Certified bond orders and spin correlations of decapentaene in the Hubbard model

The molecule is C₁₀H₁₂, with the SMILES C=CC=CC=CC=CC=C. Its 10 carbons, numbered in that order, have one π orbital each, and the nine bonds are 1–2–…–10. The Hamiltonian is H = −t Σ hᵢⱼ + U Σ nᵢ↑nᵢ↓, where hᵢⱼ = Σσ (c†ᵢσ cⱼσ + h.c.) hops along a bond. Here t = 1 and U = 3, so energies are in units of t.

Consider the lowest state of this finite lattice model with 10 π electrons and total spin S = Sᶻ = 0, or the equal mixture if there are several. We bound its expectation values of 11 local operators X, such as h₁₂, n₁↑n₁↓ and S₁·S₂. A bond's order is ⟨hᵢⱼ⟩/2.

Bounds are rounded outwards (lower ones down, upper ones up). Ratios and percentages come from the printed numbers.

The Hückel levels are ±1.919, ±1.683, ±1.310, ±0.831 and ±0.285, so 10 free electrons close a shell below a gap of 0.570. Atom by atom, the frontier orbitals are (0.42, 0.12, −0.39, −0.23, 0.32, 0.32, −0.23, −0.39, 0.12, 0.42) at −0.285 and (0.42, −0.12, −0.39, 0.23, 0.32, −0.32, −0.23, 0.39, 0.12, −0.42) at 0.285. A Lanczos vector of spin 0 over 63,504 determinants shows that the lowest singlet has ⟨H⟩ ≤ −6.4669, against −5.4114 for the best determinant found, a correlation energy of 1.0555. So that singlet's ⟨X⟩ lies between the least and greatest values over all moments that obey its ceiling on ⟨H⟩, make ⟨A†B⟩ a positive semidefinite matrix, and have ⟨A†Z⟩ = 0 for Z = Σnᵢ − 10 and the total Sᶻ and S⁺. They are also invariant under spin rotations, particle–hole conjugation and the symmetry (1↔10, 2↔9, 3↔8, 4↔7, 5↔6). A and B run over 1, cᵢσ, nᵢ, nᵢ↑nᵢ↓, cᵢ↑cᵢ↓ and the spins Sᵢ and the families below, together with adjoints, spin-rotated images and i ↔ j.

level | added | moments | ⟨H⟩ ≥ | room under the ceiling | room/correlation energy | seconds for all X
1 | nᵢ↓cᵢ↑ on the 10 atoms | 155 | −7.1664 | 0.6995 | 66% | 1.1
2 | Sᶻᵢcⱼ↑ + S⁻ᵢcⱼ↓ on the 9 bonds; Sᶻᵢcₖ↑ + S⁻ᵢcₖ↓ on the 8 pairs i, k two bonds apart | 416 | −6.6498 | 0.1829 | 17% | 3.5
3 | c†ⱼ↓cᵢ↑cᵢ↓ on the 9 bonds; c†ᵢσ cⱼσ′ and cᵢσ cⱼσ′ on the 9 bonds; nᵢcⱼ↑ on the 9 bonds | 1008 | −6.5744 | 0.1075 | 10% | 21
4 | stationarity conditions, ⟨[H, A†B]⟩ = 0, true of any eigenstate, for A and B of the form cᵢ↑ or nᵢ↓cᵢ↑ | 1008 | −6.5646 | 0.0977 | 9.3% | 22

Each end of each interval on ⟨X⟩ has its own verified certificate.

X | free electrons | level 1 | level 2 | level 3 | level 4 | symmetry-averaged trial state
h₁₂ | 1.715 | [0.49, 1.88] | [0.91, 1.71] | [1.034, 1.647] | [1.164, 1.512] | 1.435
h₂₃ | 1.000 | [0.22, 1.66] | [0.49, 1.34] | [0.568, 1.234] | [0.682, 1.097] | 0.835
h₃₄ | 1.494 | [0.31, 1.75] | [0.81, 1.60] | [0.913, 1.528] | [1.013, 1.418] | 1.300
h₄₅ | 1.088 | [0.24, 1.75] | [0.55, 1.41] | [0.621, 1.308] | [0.727, 1.207] | 0.900
h₅₆ | 1.459 | [−0.09, 1.88] | [0.64, 1.66] | [0.783, 1.587] | [0.932, 1.447] | 1.278
h₁₂ − h₂₃ | 0.715 | [−0.98, 1.50] | [−0.34, 1.12] | [−0.130, 1.008] | [0.077, 0.825] | 0.600
n₁↑n₁↓ | 0.250 | [0.00, 0.23] | [0.043, 0.158] | [0.053, 0.144] | [0.078, 0.109] | 0.100
n₄↑n₄↓ | 0.250 | [0.02, 0.27] | [0.077, 0.190] | [0.088, 0.177] | [0.116, 0.153] | 0.133
S₁·S₂ | −0.276 | [−0.71, 0.71] | [−0.59, −0.25] | [−0.564, −0.308] | [−0.522, −0.350] | −0.482
S₁·S₃ | 0.000 | [−0.70, 0.70] | [−0.10, 0.18] | [−0.025, 0.164] | [−0.003, 0.149] | 0.095
S₂·S₃ | −0.094 | [−0.69, 0.69] | [−0.41, −0.02] | [−0.355, −0.060] | [−0.311, −0.091] | −0.166

Level 1 proves that the interaction lowers ⟨n₁↑n₁↓⟩. Level 2 proves that the interaction lowers ⟨n₄↑n₄↓⟩. Level 3 proves that the interaction lowers ⟨S₁·S₂⟩. Level 4 proves that bond 1–2 has a higher order than 2–3. No level proves that the spins on atoms 1 and 3 are ferromagnetically correlated, as in the trial state. Subtracting level 4's intervals of h₁₂ and h₂₃ would give [0.067, 0.830], 1.02 times as wide as bounding the difference itself. Stationarity narrows the intervals by 20% for S₁·S₃ up to 66% for n₁↑n₁↓.

A worse trial state raises the ceiling. At level 3 the interval for h₂₃ then grows like this:

ceiling raised by | room | interval | width/√room
0 | 0.1075 | [0.568, 1.234] | 2.0
0.1 | 0.2075 | [0.438, 1.354] | 2.0
0.3 | 0.4075 | [0.258, 1.514] | 2.0
2 | 2.1075 | [−0.485, 1.962] | 1.7

From the first row to the third, the width goes as the room to the power 0.48, near the ½ expected if the least energy at fixed ⟨X⟩ is quadratic in ⟨X⟩.